A one-dimensional cluster A₂B₂ with contact forces

The real line holds two bosons A of mass 1 and two bosons B of mass 2. H = Σpᵢ²/2mᵢ + Σgᵢⱼδ(xᵢ − xⱼ) over six pairs (ħ = 1), where g(AA) = 1, g(AB) = −1 and g(BB) = −3. Is A₂B₂ stable, and where is the bottom E of its spectrum?

Decimal bounds, including those on the margin of stability, are rounded outwards (lower ones down, upper ones up). Percentages come from the printed bounds.

A pair of reduced mass μ has the cusp exp(−κ|x|), with κ = −μg: κ(AA) = −1 × 1/2 = −1/2, κ(AB) = 1 × 2/3 = 2/3 and κ(BB) = 3 × 1 = 3. So AB is bound at −½ × 2/3 × 1 = −1/3 and B₂ is bound at −½ × 3 × 3 = −9/2.

Hall–Post: the internal kinetic energy is the sum of the pairs' relative ones with weights (mᵢ + mⱼ)/6, and each weight divides that pair's energy. Dropping the AA repulsion leaves E ≥ −4 × (1/3)/(1/2) − (9/2)/(2/3) = −113/12 ≥ −9.4167.

Barta: E is at least the least Hψ/ψ of any positive ψ. The product ψ of the six cusps cancels every δ, and decays in each gap at the rate a = Σκ of the pairs spanning it. With vᵢ = −∂ᵢ ln ψ/mᵢ, the four orderings up to reflection have
ordering | a | v | Hψ/ψ = −Σ½mv² | probability
AABB | 5/6, 8/3, 13/3 | −5/6, −11/6, −5/6, 13/6 | −25/72 − 121/72 − 25/36 − 169/36 = −89/12 | 0.2800
ABAB | 5/6, 23/6, 13/3 | −5/6, −3/2, −1/2, 13/6 | −25/72 − 9/4 − 1/8 − 169/36 = −89/12 | 0.1948
ABBA | 5/6, 23/6, 5/6 | −5/6, −3/2, 3/2, 5/6 | −25/72 − 9/4 − 9/4 − 25/72 = −187/36 | 0.5065
BAAB | 13/3, 23/6, 13/3 | −13/6, 1/2, −1/2, 13/6 | −169/36 − 1/8 − 1/8 − 169/36 = −347/36 | 0.0187
The least value, in BAAB, proves E ≥ −347/36 ≥ −9.6389. The probabilities go as 1/Πa, halved for ABBA and BAAB with no separate mirror image, and averaging with their unrounded values gives E ≤ −6.3328.

The v need not be a gradient. Squaring ∂ᵢ + mᵢvᵢ proves E ≥ −max Σ½mv² whenever the separation speeds of two neighbours, before and after their exchange, add up to at least −2g: −2 for AA, 2 for AB and 6 for BB. The optimum rounds to this, with v reversed and negated in mirror images.
ordering | v | Σ½mv²
AABB | −0.61, −1.61, −0.95, 2.05 | 6.5871
ABAB | −1.12, −1.4, −0.06, 2 | 6.589
ABBA | −1.44, −1.5, 1.5, 1.44 | 6.5736
BAAB | −1.78, 0.5, −0.5, 1.78 | 6.5868
In AABB, for instance, AA has 2 × (−1) = −2, AB has 0.66 + 1.34 = 2 with ABAB and BB has 2 × 3 = 6. Hence E ≥ −6.589.

For an upper bound, let the rate in a gap depend freely on the two groups that it separates: a = 1.1 for A–AB₂, 4.2 for B–A₂B, 2.6 for A₂–B₂ and 4.1 for AB–AB.
ordering | probability | v | Σ½mv² | contacts Σga
AABB | 0.3415 | −1.1, −1.5, −0.8, 2.1 | 6.780 | 1.1 − 2.6 − 12.6 = −14.1
ABAB | 0.2166 | −1.1, −1.5, −0.1, 2.1 | 7.270 | −1.1 − 4.1 − 4.2 = −9.4
ABBA | 0.4135 | −1.1, −1.5, 1.5, 1.1 | 5.710 | −1.1 − 12.3 − 1.1 = −14.5
BAAB | 0.0284 | −2.1, 0.1, −0.1, 2.1 | 8.830 | −4.2 + 4.1 − 4.2 = −4.3
The unrounded entries give E ≤ −6.4676, and sums of 3, 8 and 24 such functions, with identical particles told apart and then symmetrized, give −6.4957, −6.5054 and −6.5092 (1.3 s).

Against E ≤ −6.5092, relative gaps are 45% for Hall–Post, 48% for Barta and 1.1% for the unrounded v, whose bound is −6.5832 (10 ms). Dropping the AA repulsion lowers that to −7.117. Uncertified, the optimum's multipliers (and the trial state) give probability 0.320 (0.375) to ABBA, 0.412 (0.368) to AABB and 0.232 (0.227) to ABAB, the trial state's three likeliest orderings, while ⟨δ⟩ is 0.36 (0.46) for AA, 1.05 (1.04) for AB and 3.11 (3.10) for BB.

The same bound on the fragments gives thresholds of at least −5.7933 for A + AB₂, −9/2 for A₂ + B₂, −2/3 for AB + AB and at least −0.5359 for B + A₂B. So A₂B₂ is stable, by at least 0.7159, or about 11% of |E|.